Proving Temple's hypothesis for ¹Σ⁺, ³Σ⁺ and ³Π in BH₃⁶⁺ (line with spacings R, 2R/3 and R, R = 1.25 bohr)

Two electrons move in the continuum around fixed nuclei: H(1), B, H(2) and H(3) lie on a line in that order, with spacings R, 2R/3 and R, where R = 1.25. In atomic units Ĥ = h₁ + h₂ + 1/r₁₂, with h = −∇²/2 − 1/r_H(1) − 5/r_B − 1/r_H(2) − 1/r_H(3). Energies omit the nuclear repulsion, 5/0.8333 + 1/1.25 + 5/1.25 + 1/2.0833 + 5/2.0833 + 1/3.3333 ≈ 13.980. The point group is C∞v, of whose rotations about the z axis only multiples of 45° are used to sort the states. In each of the sectors ¹Σ⁺ (totally symmetric), ³Σ⁺ and ³Π (transforming like x), the levels are E₀ ≤ E₁ ≤ …, with each multiplet counted once. How much repulsion must a bound on E₁ keep for Temple's inequality to bound E₀?

Bounds are rounded outwards (lower ones and ρ down, upper ones up). Gaps and widths come from the printed numbers, and the gaps are rounded up.

For a normalized ψ of K symmetrized correlated Gaussians, λ = ⟨Ĥ⟩ is an upper bound and r = (Ĥ − λ)ψ is the residual. If λ < ρ ≤ E₁, then (Ĥ − E₀)(Ĥ − ρ) ≥ 0, which gives Temple's E₀ ≥ λ − ‖r‖²/(ρ − λ). Even with half its kinetic energy, h is certified to stay above −30. So with T the electrons' kinetic energy and any s > 0, Ĥ + c ≥ (T + s)/2 for c = 60 + s/2. Dividing the product by Ĥ + c discounts the residual's short wavelengths, and gives the weighted bound E₀ ≥ λ − μ(ρ + c)/(ρ − λ) for a certified μ ≥ 2⟨r|(T + s)⁻¹|r⟩. Both norms are rounded up far enough to cover the rounding of λ.

The states of h below −1.56 are counted by the eigenvalues above 1 of its Birman–Schwinger kernel. Expanding that in 2024 Sturmians, with a bound on the rest, shows that eigenvalue number 31 is at most 0.963, so there are only 30: 10×σ + 6×π + 3×δ + φ. Gaussian orbitals |i⟩ approximate those, and 5×σ + 3×π + δ more, marked °, allow for correlation. Bounds on their residuals prove h ≥ Σ eᵢ|i⟩⟨i| − 1.56(1 − P), where P projects on all 43. These are the main ones used below, with their radius about the centre of charge, their mean inverse distance from each kind of centre (which shows where they sit) and their e:

orbital | √⟨r²⟩ | ⟨1/r_H(1)⟩ | ⟨1/r_B⟩ | ⟨1/r_H(2)⟩ | ⟨1/r_H(3)⟩ | e
1σ | 0.400 | 0.80 | 5.00 | 1.21 | 0.48 | −14.988
2σ | 0.920 | 0.65 | 1.36 | 1.86 | 0.68 | −6.072
3σ | 1.27 | 1.22 | 1.33 | 0.72 | 0.41 | −5.297
1π | 0.996 | 0.69 | 1.36 | 0.96 | 0.47 | −5.194
4σ | 1.7 | 0.52 | 0.77 | 0.86 | 1.15 | −3.640
5σ | 1.8 | 0.91 | 0.76 | 0.84 | 0.59 | −3.321
2π | 1.7 | 0.61 | 0.72 | 0.76 | 0.55 | −3.132
3π | 2.2 | 0.52 | 0.69 | 0.55 | 0.39 | −2.726
6σ | 2.3 | 0.67 | 0.72 | 0.50 | 0.34 | −2.710
4π | 2.4 | 0.47 | 0.48 | 0.49 | 0.51 | −2.035
5π | 3.1 | 0.39 | 0.45 | 0.47 | 0.38 | −1.840
10σ | 3.8 | 0.44 | 0.44 | 0.33 | 0.27 | −1.642
7π° | 2.2 | 0.61 | 0.98 | 0.68 | 0.40 | −0.642
8π° | 1.6 | 0.64 | 1.34 | 1.18 | 0.49 | −0.258
14σ° | 1.5 | 0.81 | 2.43 | 1.28 | 0.47 | 0.200
15σ° | 0.74 | 0.90 | 5.90 | 1.60 | 0.54 | 3.765

Without repulsion a configuration has its bare energy, the sum of its e. A state with an electron outside P is only known to lie above −14.988 − 1.56 = −16.548, a ceiling on every bound from these orbitals. Bazley's projection restores part of the repulsion: by Cauchy–Schwarz, 1/r₁₂ is at least the operator that is (Q r₁₂ Q)⁻¹ on a set Q of configurations and 0 elsewhere, so that replacement lowers every level. A bound is set either by an eigenvalue of the matrix inside Q or by something left outside. Q starts from the lowest two configurations. Each later step adds the lowest one outside if that holds the bound down, and otherwise the one that gains most at that step. The first few give a certificate: with their bare energies D on a diagonal and a rounded matrix M ≥ Q r₁₂ Q, completing squares in D + M⁻¹ − x leaves as many negative ones as there are eigenvalues below x. That is done with the exact M⁻¹ and shown rounded, without terms under 0.0005, and rounding M and x can leave it a little below the table's row for the same configurations. The conclusions use each table's last row, and not these short certificates. Each table also shows how far below λ the two bounds on E₀ fall with that ρ, rounded up.

¹Σ⁺ has 15·16/2 (σ⊗σ) + 9·10/2 (π⊗π) + 4·5/2 (δ⊗δ) + 1·2/2 (φ⊗φ) = 176 configurations. With K = 128 (9.8 s), λ = −27.0030488, ‖r‖² = 3.13, s = 20, c = 70 and μ = 4.49×10⁻⁶.

added to Q | its bare energy | ρ set by | ρ | ρ − λ | Temple gap | weighted gap
nothing |  | 1σ 2σ | −21.060 | 5.9430488 | 0.527 | 0.0000370
(1σ)² | −14.988 − 14.988 = −29.976 | 1σ 2σ | −21.060 | 5.9430488 | 0.527 | 0.0000370
1σ 2σ | −14.988 − 6.072 = −21.060 | 1σ 3σ | −20.285 | 6.7180488 | 0.466 | 0.0000333
1σ 3σ | −14.988 − 5.297 = −20.285 | Q's matrix | −20.000 | 7.0030488 | 0.447 | 0.0000321
1σ 5σ | −14.988 − 3.321 = −18.309 | Q's matrix | −19.969 | 7.0340488 | 0.445 | 0.0000320
1σ 4σ | −14.988 − 3.640 = −18.628 | Q's matrix | −19.952 | 7.0510488 | 0.444 | 0.0000319
1σ 15σ° | −14.988 + 3.765 = −11.223 | Q's matrix | −19.941 | 7.0620488 | 0.444 | 0.0000319
all 176 |  | Q's matrix | −19.821 | 7.1820488 | 0.436 | 0.0000314

Dropping the repulsion already gives ρ > λ. For the first three, with x = −20.001:

rows of M | rows of M⁻¹, to four decimals | diagonal of D + M⁻¹ − x
0.438  −0.059  −0.120 | 2.3684  0.1327  0.2460 | −7.6066
−0.059  0.953  0.054 | 0.1327  1.0596  −0.0367 | 0.0006
−0.120  0.054  1.126 | 0.2460  −0.0367  0.9161 | 0.6321

The quadratic form is about −7.607(v₁ − 0.017v₂ − 0.032v₃)² + 0.640(v₃ − 0.051v₂)² + 0.0013v₂². Outside Q nothing is below 1σ 4σ at −18.628, so E₁ ≥ −20.001, against the table's −20.000.

³Σ⁺ has 15·14/2 (σ⊗σ) + 9·8/2 (π⊗π) + 4·3/2 (δ⊗δ) = 147 configurations. With K = 256 (36 s), λ = −19.93686, ‖r‖² = 2.47, s = 20, c = 70 and μ = 1.35×10⁻⁵.

added to Q | its bare energy | ρ set by | ρ | ρ − λ | Temple gap | weighted gap
nothing |  | 1σ 3σ | −20.285 | −0.34814 | no bound | no bound
1σ 2σ | −14.988 − 6.072 = −21.060 | Q's matrix | −20.072 | −0.13514 | no bound | no bound
1σ 3σ | −14.988 − 5.297 = −20.285 | Q's matrix | −19.413 | 0.52386 | 4.72 | 0.00131
1σ 6σ | −14.988 − 2.710 = −17.698 | Q's matrix | −19.383 | 0.55386 | 4.46 | 0.00124
1σ 14σ° | −14.988 + 0.200 = −14.788 | Q's matrix | −19.373 | 0.56386 | 4.39 | 0.00122
1σ 10σ | −14.988 − 1.642 = −16.630 | Q's matrix | −19.358 | 0.57886 | 4.27 | 0.00119
1σ 15σ° | −14.988 + 3.765 = −11.223 | Q's matrix | −19.350 | 0.58686 | 4.21 | 0.00117
all 147 |  | Q's matrix | −19.314 | 0.62286 | 3.97 | 0.00110

In this order it takes two configurations to lift ρ above λ. For the first three, with x = −19.384:

rows of M | rows of M⁻¹, to four decimals | diagonal of D + M⁻¹ − x
1.013  −0.041  −0.018 | 0.9890  0.0392  0.0142 | −0.6870
−0.041  1.151  −0.319 | 0.0392  0.9079  0.1360 | 0.0069
−0.018  −0.319  2.134 | 0.0142  0.1360  0.4891 | 2.1751

The quadratic form is about 2.175(v₃ + 0.007v₁ + 0.063v₂)² − 0.687(v₁ − 0.056v₂)² + 0.0005v₂². Outside Q nothing is below 1σ 4σ at −18.628, so E₁ ≥ −19.384, against the table's −19.383.

³Π has 15·9 (σ⊗π) + 9·4 (π⊗δ) + 4·1 (δ⊗φ) = 175 configurations. With K = 256 (55 s), λ = −19.026988, ‖r‖² = 2.56, s = 20, c = 70 and μ = 1.85×10⁻⁵. This ψ also reaches ³Φ, which Bazley's bound puts above −16.548.

added to Q | its bare energy | ρ set by | ρ | ρ − λ | Temple gap | weighted gap
nothing |  | 1σ 2π | −18.120 | 0.906988 | 2.83 | 0.001059
1σ 1π | −14.988 − 5.194 = −20.182 | 1σ 2π | −18.120 | 0.906988 | 2.83 | 0.001059
1σ 2π | −14.988 − 3.132 = −18.120 | 1σ 3π | −17.714 | 1.312988 | 1.95 | 0.000737
1σ 3π | −14.988 − 2.726 = −17.714 | Q's matrix | −17.505 | 1.521988 | 1.69 | 0.000639
1σ 5π | −14.988 − 1.840 = −16.828 | Q's matrix | −17.486 | 1.540988 | 1.67 | 0.000631
1σ 8π° | −14.988 − 0.258 = −15.246 | Q's matrix | −17.472 | 1.554988 | 1.65 | 0.000625
1σ 7π° | −14.988 − 0.642 = −15.630 | Q's matrix | −17.466 | 1.560988 | 1.64 | 0.000623
all 175 |  | Q's matrix | −17.453 | 1.573988 | 1.63 | 0.000618

Dropping the repulsion already gives ρ > λ. For the first three, with x = −17.505:

rows of M | rows of M⁻¹, to four decimals | diagonal of D + M⁻¹ − x
0.990  −0.063  −0.289 | 1.0559  0.0336  0.1496 | −1.6211
−0.063  1.630  0.079 | 0.0336  0.6157  −0.0193 | 0.0007
−0.289  0.079  2.022 | 0.1496  −0.0193  0.5167 | 0.3077

The quadratic form is about −1.621(v₁ − 0.021v₂ − 0.092v₃)² + 0.322(v₃ − 0.050v₂)² + 0.0006v₂². Outside Q nothing is below 1σ 4π at −17.023, so E₁ ≥ −17.505.

Below, E₀ is enclosed by λ and the smallest gap. Separate Ritz calculations bound E₁ from above. The width of E₀'s enclosure is given relative to the ionization energy (the ion's ground energy, from a separate trial function, less this level's upper bound: −14.985 + 27.003 = 12.018 for ¹Σ⁺, −14.985 + 19.936 = 4.951 for ³Σ⁺, −14.985 + 19.026 = 4.041 for ³Π).

sector | leading configurations of E₀ → E₁ (uncertified) | E₀ | width | E₁ | E₁ − E₀
¹Σ⁺ | (1σ)² (98%) → 1σ 2σ (96%) | [−27.0030802, −27.0030488] | 0.00026% | [−19.821, −19.769] | [7.182, 7.235]
³Σ⁺ | 1σ 2σ (98%) → 1σ 3σ (98%) | [−19.93796, −19.93686] | 0.022% | [−19.314, −19.297] | [0.622, 0.641]
³Π | 1σ 1π (98%) → 1σ 2π (97%) | [−19.027606, −19.026988] | 0.015% | [−17.453, −17.436] | [1.573, 1.592]

The second Ritz value of ψ's Gaussians, −19.636 in ¹Σ⁺ and −17.429 in ³Π, is above E₁ and would be a false ρ. The lowest triplet is ³Σ⁺, as the same methods give ³Π ≥ −19.027606, ³Δ ≥ −17.191 and at least −16.548 in every other sector.